Two-electron density-matrix bounds for MgF⁺, (8e, 8o)

The bond length is set to 1.72 Å. H is the Coulomb Hamiltonian of 8 electrons in the 8 natural orbitals of a ¹A₁ CASSCF/def2-SVP solution, with 6 inner orbitals (4 a₁, 1 b₁, 1 b₂) kept full. This finite model is defined by its integrals in double precision, and its lower bounds say nothing about the continuum.

Orbitals (C2v labels; outer means beyond the valence shells):
1 (a₁): F 2sσ
2 (b₁), 3 (b₂): F 2pπ
4 (a₁): F 2pσ
5 (a₁): outer F pσ
6 (b₁), 7 (b₂): outer F pπ
8 (a₁): outer F sσ

The determinant Φ with occupations |22220000⟩ lies at −298.6586 hartree. E is H's lowest singlet eigenvalue, in millihartree (mEh) from there, and −E will be called the correlation energy. How closely does each positivity condition bound E, and what does it forbid?

Energy bounds are rounded outwards (lower ones down, upper ones up). The gaps and percentages that follow come from the printed numbers, and are rounded down where marked ≥.

⟨H⟩ is linear in the one- and two-electron density matrices (the moments), so its minimum under conditions that every state obeys is a lower bound, here certified in interval arithmetic. The minimizing moments are called the optimum. With annihilators a, occupations n = a†a and their total N, ⟨B†B⟩ ≥ 0 for any linear combination B of monomials aa (D), a†a† (Q) or a†a (G). For aaa (T1) or a†aa (T2), the three-electron terms cancel in ⟨B†B + BB†⟩ ≥ 0. The moments are spin-invariant, and obey the sum rules ⟨X(N − 8)⟩ = ⟨XS_z⟩ = 0 for X = 1 or a†a. So the 8 electrons form 10 singlet and 18 triplet pairs, as do the 8 holes. The 352 distinct moments fill blocks of these sizes.
operators | A₁ | A₂ | B₁ | B₂
D, Q, spin 0 | 16 | 4 | 8 | 8
D, Q, spin 1 | 8 | 4 | 8 | 8
G, spin 0 | 24 | 8 | 16 | 16
G, spin 1 | 24 | 8 | 16 | 16
T1, spin 1/2 | 52 | 32 | 42 | 42
T1, spin 3/2 | 12 | 16 | 14 | 14
T2, spin 1/2 | 160 | 96 | 128 | 128
T2, spin 3/2 | 64 | 48 | 56 | 56

H couples Φ by V = 281 mEh to a function with occupations |21211100⟩ that lies Δ = 2771 above it, so those two alone reach about Δ/2 − √(V² + Δ²/4) = −28. Full CI (492 ¹A₁ functions) gives a state Ψ with the leading weights |22220000⟩ 0.963, |21211100⟩ 0.0055, |22111010⟩ 0.0055, |21120110⟩ 0.0053, |22202000⟩ 0.0037, |20220200⟩ 0.0033 and occupations 1.990, 1.978, 1.978, 1.977, 0.023, 0.022, 0.022, 0.011. Ψ proves E ≤ −139.183 and is numerically exact, so a lower bound's gap to that is its own slack. Among cheaper upper bounds, CISD (51 functions) gives −132.1, CISDT (159 functions) gives −132.9 and CISDTQ (333 functions) gives −138.93.

In the ladder, Pauli caps each spin orbital at one electron. An eigenvalue is the least value of a condition's mean square over B with coefficients of norm 1, and the last column has those below −10⁻⁵ of the next two conditions, at each optimum.
conditions | E ≥ | gap | gap over −E | seconds | eigenvalues
D | −5409 | 5269.817 | 3786% | 0.1 | Q −1.8, G −5.8
D+Pauli | −3108 | 2968.817 | 2133% | 0.09 | Q −1.0, G −3.7
DQ | −1078 | 938.817 | 675% | 0.1 | G −1.5, T1 −0.21
DG | −152.54 | 13.357 | 9.6% | 0.2 | Q −0.021, T1 −0.017
DQG | −146.70 | 7.517 | 5.4% | 0.3 | T1 −0.0033, T2 −0.0052
DQG+T1 | −142.31 | 3.127 | 2.2% | 0.7 | T2 −0.00072
DQG+T2 | −139.532 | 0.349 | 0.25% | 2.7 | –
DQG+T1+T2 | −139.532 | 0.349 | 0.25% | 2.7 | –

D alone lets orbital 1 [F 2sσ] hold 3.85 electrons, and Pauli closes 44% of the D gap.

The D+Pauli optimum violates Q, for example on orbitals 1 [F 2sσ] and 4 [F 2pσ]. Take B₁ = a†₁↑a†₁↓ and B₂ = a†₄↑a†₄↓.
rounded mean of | Ψ | D+Pauli
B₁†B₁ = (1−n₁↑)(1−n₁↓) = 1 − n₁↑ − n₁↓ + n₁↑n₁↓ | 0.001 | 1.281
B₂†B₂ = (1−n₄↑)(1−n₄↓) = 1 − n₄↑ − n₄↓ + n₄↑n₄↓ | 0.004 | 1.278
B₁†B₂ = a₁↓a₁↑a†₄↑a†₄↓ = a†₄↑a†₄↓a₁↓a₁↑ | 0.001 | −2.277
In the last column the cross term's size exceeds the Cauchy–Schwarz limit √(1.281×1.278) = 1.279. For B = B₁ + B₂, ⟨B†B⟩ = 1.281 + 1.278 − 2×2.277 = −1.995, against 0.007 in Ψ. In all, Q closes 68% of the D+Pauli gap. Imposing this 2×2 block alone gives E ≥ −2996, or 5.5% of the gain from Q. All of Q on these 2 orbitals gives E ≥ −2772, or 17% of that gain.

The DQ optimum violates G, for example on orbitals 1 [F 2sσ], 4 [F 2pσ], 5 [outer F pσ] and 8 [outer F sσ]. Take B₁ = a†₅↑a₄↑, B₂ = a†₈↓a₁↓ and B₃ = a†₁↑a₈↑.
rounded mean of | Ψ | DQ
B₁†B₁ = n₄↑(1−n₅↑) = n₄↑ − n₄↑n₅↑ | 0.988 | 0.915
B₂†B₂ = n₁↓(1−n₈↓) = n₁↓ − n₁↓n₈↓ | 0.993 | 0.914
B₃†B₃ = (1−n₁↑)n₈↑ = n₈↑ − n₁↑n₈↑ | 0.004 | 0.086
B₁†B₂ = a†₄↑a₅↑a†₈↓a₁↓ = −a†₄↑a†₈↓a₅↑a₁↓ | −0.004 | −0.001
B₁†B₃ = a†₄↑a₅↑a†₁↑a₈↑ = −a†₁↑a†₄↑a₈↑a₅↑ | 0.016 | 0.276
B₂†B₃ = a†₁↓a₈↓a†₁↑a₈↑ = a†₁↑a†₁↓a₈↓a₈↑ | −0.024 | −0.315
For B = B₁ − B₂ − 3B₃, the last column gives ⟨B†B⟩ = 0.915 + 0.914 + 9×0.086 + 2×0.001 − 6×0.276 − 6×0.315 = −0.941, against 1.785 in Ψ. In all, G closes 99.2% of the DQ gap. Imposing this 3×3 block alone gives E ≥ −1053, or 2.7% of the gain from G. All of G on these 4 orbitals gives E ≥ −949, or 14% of that gain.

The DG optimum violates Q, for example on orbitals 4 [F 2pσ] and 5 [outer F pσ]. Take B₁ = a†₅↑a†₅↓ and B₂ = a†₄↑a†₄↓.
rounded mean of | Ψ | DG
B₁†B₁ = (1−n₅↑)(1−n₅↓) = 1 − n₅↑ − n₅↓ + n₅↑n₅↓ | 0.9817 | 0.9825
B₂†B₂ = (1−n₄↑)(1−n₄↓) = 1 − n₄↑ − n₄↓ + n₄↑n₄↓ | 0.0043 | 0.0029
B₁†B₂ = a₅↓a₅↑a†₄↑a†₄↓ = a†₄↑a†₄↓a₅↓a₅↑ | −0.0619 | −0.0697
In the last column the cross term's size exceeds the Cauchy–Schwarz limit √(0.9825×0.0029) = 0.0534. For B = B₁ + 11B₂, ⟨B†B⟩ = 0.9825 + 121×0.0029 − 22×0.0697 = −0.2000, against 0.1402 in Ψ. In all, Q closes 44% of the DG gap. Imposing this 2×2 block alone gives E ≥ −152.41, or 2.2% of the gain from Q. All of Q on these 2 orbitals gives E ≥ −152.40, or 2.4% of that gain.

The DQG optimum violates T1, for example on orbitals 2 [F 2pπ], 6 [outer F pπ] and 8 [outer F sσ]. Take B₁ = a₈↓a₈↑a₆↑ and B₂ = a₆↑a₂↓a₂↑ (braces are anticommutators).
rounded mean of | Ψ | DQG
{B₁†, B₁} = n₆↑n₈↑n₈↓ + (1−n₆↑)(1−n₈↑)(1−n₈↓) = 1 − n₆↑ − n₈↑ − n₈↓ + n₆↑n₈↑ + n₆↑n₈↓ + n₈↑n₈↓ | 0.9812 | 0.9829
{B₂†, B₂} = n₂↑n₂↓n₆↑ + (1−n₂↑)(1−n₂↓)(1−n₆↑) | 0.0006 | 0.0001
{B₁†, B₂} = [n₆↑ + (1−n₆↑)]a†₈↑a†₈↓a₂↓a₂↑ = a†₈↑a†₈↓a₂↓a₂↑ | −0.0152 | −0.0253
In the last column the cross term's size exceeds the Cauchy–Schwarz limit √(0.9829×0.0001) = 0.0099. For B = B₁ + 25B₂, ⟨B†B + BB†⟩ = 0.9829 + 625×0.0001 − 50×0.0253 = −0.2196, against 0.5962 in Ψ. In all, T1 closes 58% of the DQG gap. Imposing this 2×2 block alone gains next to nothing. All of T1 on these 3 orbitals gains next to nothing.

The DQG optimum violates T2, for example on orbitals 1 [F 2sσ], 2 [F 2pπ], 6 [outer F pπ] and 8 [outer F sσ]. Take B₁ = a†₁↓a₈↑a₆↑, B₂ = a†₈↓a₆↑a₁↑ and B₃ = a†₈↓a₈↑a₂↑.
rounded mean of | Ψ | DQG
{B₁†, B₁} = (1−n₁↓)n₆↑n₈↑ + n₁↓(1−n₆↑)(1−n₈↑) = n₁↓ − n₁↓n₆↑ − n₁↓n₈↑ + n₆↑n₈↑ | 0.9814 | 0.9825
{B₂†, B₂} = n₁↑n₆↑(1−n₈↓) + (1−n₁↑)(1−n₆↑)n₈↓ | 0.0101 | 0.0082
{B₃†, B₃} = n₂↑n₈↑(1−n₈↓) + (1−n₂↑)(1−n₈↑)n₈↓ | 0.0046 | 0.0049
{B₁†, B₂} = [n₆↑ + (1−n₆↑)]a†₈↑a†₈↓a₁↓a₁↑ = a†₈↑a†₈↓a₁↓a₁↑ | −0.0241 | −0.0041
{B₁†, B₃} = [n₈↑ + (1−n₈↑)]a†₆↑a†₈↓a₂↑a₁↓ = a†₆↑a†₈↓a₂↑a₁↓ | −0.0306 | −0.0387
{B₂†, B₃} = [(1−n₈↓) + n₈↓]a†₁↑a†₆↑a₈↑a₂↑ = a†₁↑a†₆↑a₈↑a₂↑ | 0.0059 | 0.0062
For B = B₁ − 12B₂ + 18B₃, the last column gives ⟨B†B + BB†⟩ = 0.9825 + 144×0.0082 + 324×0.0049 + 24×0.0041 − 36×0.0387 − 432×0.0062 = −0.2223, against 0.8542 in Ψ. In all, T2 closes 95% of the DQG gap. Imposing this 3×3 block alone gives E ≥ −146.64, or 0.8% of the gain from T2. All of T2 on these 4 orbitals gives E ≥ −145.47, or 17% of that gain.

T2 closes 89% of the DQG+T1 gap. Its eigenvalue −0.00072 at that optimum belongs to B = 0.29 a†₂↑a₆↑a₁↑ − 0.29 a†₃↑a₇↑a₁↑ − 0.27 a†₅↑a₈↑a₄↑ − 0.25 a†₆↑a₈↑a₂↑ + 0.25 a†₇↑a₈↑a₃↑ + …

The optima's moments, here and above, are uncertified. In this selection, n with no arrow counts both spins, and S is an orbital's spin.
rounded mean of | Ψ | DQG+T1+T2 | DQG+T1 | DQG | DQ
n₁ | 1.990 | 1.990 | 1.989 | 1.987 | 1.828
n₂, n₃ | 1.978 | 1.978 | 1.977 | 1.977 | 1.830
n₄ | 1.977 | 1.977 | 1.976 | 1.976 | 1.831
n₅ | 0.023 | 0.023 | 0.024 | 0.024 | 0.169
n₆, n₇ | 0.022 | 0.022 | 0.023 | 0.023 | 0.170
n₈ | 0.011 | 0.011 | 0.012 | 0.013 | 0.172
a†₅↑a†₅↓a₄↓a₄↑ | −0.062 | −0.062 | −0.064 | −0.060 | −0.287
a†₆↑a†₆↓a₂↓a₂↑ | −0.059 | −0.059 | −0.060 | −0.056 | −0.302
a†₈↑a†₈↓a₁↓a₁↑ | −0.024 | −0.024 | −0.022 | −0.004 | −0.315
S₂·S₆ | −0.009 | −0.009 | −0.009 | −0.009 | −0.002
S₁·S₈ | −0.004 | −0.004 | −0.004 | −0.005 | −0.005

So −139.532 ≤ E ≤ −139.183. CISD provably holds at least 132.1/146.70 ≥ 90.0% of the correlation energy by DQG, and 132.1/139.532 ≥ 94.6% by DQG+T1+T2.